A particle on a graph of six sites and six bonds with three leads

A particle hops with amplitude −1 along the bonds 1–2, 2–3, 3–4, 4–5, 4–6, 5–6, and along semi-infinite chains: one at site 3, one at site 5 and one at site 6. The graph's sites have energies ε, and the chains' sites 0. Is the bottom of the spectrum, E₀, a bound state below the band edge −2?
  (a) ε = (0, 0, 0, 0, 0, 0)
  (b) ε = (2, 1, 3, 1, 1, 0)
  (c) ε = (2, 2, 1, 3, 1, 1)
  (d) ε = (2, 1, 3, 2, 1, 0)

Bounds are rounded outwards (lower ones down, upper ones up). Percentages come from the rounded numbers as printed.

(a) No hopping is positive, so for any positive ψ, H minus the ratios Hψ/ψ is a sum of squares. The least ratio is therefore a lower bound, even if ψ is not normalizable. Let ψ change by a factor x with each step out along a chain, where the ratio is then −x − 1/x. With x = 1/2 and ψ = (3, 6, 12, 18, 17, 17), Hψ on the graph is
  −6, −3 − 12 = −15, −6 − 18 − 6 = −30, −12 − 17 − 17 = −46, −18 − 17 − 17/2 = −87/2, −18 − 17 − 17/2 = −87/2
The least ratio is −87/34 there and −5/2 outside, so E₀ ≥ −87/34 ≥ −2.5589.

For an upper bound, take x = 1/2 and ψ = (1, 2, 4, 6, 6, 6). A chain at site i has the amplitudes ψᵢx, ψᵢx², …, which add ψᵢ²x²/(1 − x²) to the squared norm and −2ψᵢ²x/(1 − x²) to the energy. Over the chains Σψᵢ² = 88, so ⟨H⟩ = [−2(2 + 8 + 24 + 36 + 36 + 36) − 88·(4/3)]/[129 + 88·(1/3)] = −1204/475 ≤ −2.5347. As that is below −2, the particle binds.

Hence −2.5589 ≤ E₀ ≤ −2.5347, a gap of 4.5% of the trial state's binding energy (2.5347 − 2 = 0.5347). Numerically (uncertified) E₀ ≈ −2.5374, so the lower bound has 89% of the slack.

(b) With x = 3/4 and ψ = (1, 2, 4, 14, 16, 23), Hψ is
  2 − 2 = 0, 2 − 1 − 4 = −3, 12 − 2 − 14 − 3 = −7, 14 − 4 − 16 − 23 = −29, 16 − 14 − 23 − 12 = −33, −14 − 16 − 69/4 = −189/4
The least ratio is −29/14 there and −25/12 outside, so E₀ ≥ −25/12 ≥ −2.0834.

For an upper bound, take x = 3/4 and ψ = (0, 0, 1, 4, 5, 7). Over the chains Σψᵢ² = 75, so ⟨H⟩ = [−2(4 + 20 + 28 + 35) + 3 + 16 + 25 − 75·(24/7)]/[91 + 75·(9/7)] = −1355/656 ≤ −2.0655. As that is below −2, the particle binds.

Hence −2.0834 ≤ E₀ ≤ −2.0655, a gap of 27% of the trial state's binding energy (2.0655 − 2 = 0.0655). Numerically E₀ ≈ −2.0691, so the lower bound has 80% of the slack.

(c) With x = 1 and ψ = (1, 1, 2, 2, 3, 3), Hψ is
  2 − 1 = 1, 2 − 1 − 2 = −1, 2 − 1 − 2 − 2 = −3, 6 − 2 − 3 − 3 = −2, 3 − 2 − 3 − 3 = −5, 3 − 2 − 3 − 3 = −5
The least ratio is −5/3 there and −2 outside, so E₀ ≥ −2. So nothing binds below the band. Long waves on a chain approach −2, so E₀ = −2.

(d) With x = 7/8 and ψ = (1, 2, 3, 10, 15, 22), Hψ is
  2 − 2 = 0, 2 − 1 − 3 = −2, 9 − 2 − 10 − 21/8 = −45/8, 20 − 3 − 15 − 22 = −20, 15 − 10 − 22 − 105/8 = −241/8, −10 − 15 − 77/4 = −177/4
The least ratio is −177/88 there and −113/56 outside, so E₀ ≥ −113/56 ≥ −2.0179.

For an upper bound, take x = 8/9 and ψ = (0, 0, 1, 4, 6, 9). Over the chains Σψᵢ² = 118, so ⟨H⟩ = [−2(4 + 24 + 36 + 54) + 3 + 32 + 36 − 118·(144/17)]/[134 + 118·(64/17)] ≤ −2.0139. As that is below −2, the particle binds.

Hence −2.0179 ≤ E₀ ≤ −2.0139, a gap of 29% of the trial state's binding energy (2.0139 − 2 = 0.0139). Numerically E₀ ≈ −2.01464, so the lower bound has 82% of the slack.